112 electrons in a three-dimensional parabolic dot

N = 112 electrons have H = Σ½(pᵢ² + rᵢ²) + ΣV(rᵢⱼ) on ℝ³, in oscillator units, with V = 0.25/r for each of 6216 pair distances r. This is Hooke's atom with ω = 16 in atomic units. E is the ground-state energy.

Bounds are rounded outwards (lower ones down, upper ones up), and the constants in the tangent and Onsager bounds in the safe direction. Gaps come from the printed numbers.

Filling shells gives 2 × 1.5 + 6 × 2.5 + 12 × 3.5 + 20 × 4.5 + 30 × 5.5 + 42 × 6.5 = 588 for V = 0, of which 586.5 is internal. Keeping fractions x of the internal kinetic energy and y of the trap leaves 586.5√(xy).

Tangent: convexity in r² gives 1/r ≥ 3/(2 × 3.85) − r²/(2 × 3.85³). Over 6216 pairs that uses 112 × 0.25/3.85³ ≤ 0.490655 of the trap, so E ≥ 1.5 + 586.5√0.509345 + 2331/3.85, at least 1025.53.

Pairs: give them 0.02 of the kinetic energy and 0.5 of the trap, as 0.04p²/112 + 0.5r²/224 + 0.25/r each. Its levels are certified to be at least 0.0995 if even and 0.0996 if odd, and the Young diagram [2⁵⁶] allows the most even pairs, (6216 − 3024)/2 = 1596. So E ≥ 1.5 + 586.5√(0.98 × 0.5) + 1596 × 0.0995 + 4620 × 0.0996 ≥ 1031.00. Giving them everything, as Hall and Post do, yields 885.86.

Onsager: centre a countercharge 112 on the centre of mass, ρ = 0, filling a ball of radius 3.7. Its potential is at least 168(1 − ρ²/41.07)/3.7, and its self-energy is 7526.4/3.7. Spreading each electron in a ball of radius 3.7/∛112 costs at most 0.9∛112/3.7. As field energy is positive, ΣV + 0.55279 × ½Σρᵢ² ≥ 0.25 × (3051.243 − 131.321) up to rounding, so E ≥ 1.5 + 586.5√0.44721 + 729.980, at least 1123.69.

From above, take the closed-shell determinant at internal frequency Ω. By relative quanta q, with 1/r in units of √(Ω/2π):
q | pairs | ⟨1/r⟩ | product
0 | 24311/128 | 2 | 379.859
1 | 68859/64 | 4/3 | 1434.563
2 | 60627/128 | 7/6 | 552.590
3 | 24465/16 | 1 | 1529.063
4 | 30975/64 | 11/12 | 443.652
5 | 39249/32 | 5/6 | 1022.109
6 | 19943/64 | 25/32 | 243.445
7 | 10017/16 | 35/48 | 456.504
8 | 15435/128 | 133/192 | 83.531
9 | 10395/64 | 21/32 | 106.589
10 | 2079/128 | 161/256 | 10.215
The sum is 6262.120, so the energy is 1.5 + 293.25(Ω + 1/Ω) + 624.556√Ω, and Ω = 0.66 gives E ≤ 1146.76.

Relative to the shift 1146.76 − 588, the gaps are 22% for the tangent, 21% for pairs and 4.1% for Onsager, so 1123.69 ≤ E ≤ 1146.76.

For other N:
N | free | tangent point | tangent bound | radius | Onsager | Ω | upper
56 | 238 | 3.3 | 361.27 | 3.15 | 385.92 | 0.74 | 395.72
111 | 581.5 | 3.85 | 1011.85 | 3.7 | 1108.31 | 0.66 | 1131.15
113 | 595.5 | 3.85 | 1039.96 | 3.7 | 1139.80 | 0.66 | 1163.18
224 | 1484 | 4.55 | 3003.99 | 4.4 | 3365.48 | 0.58 | 3421.88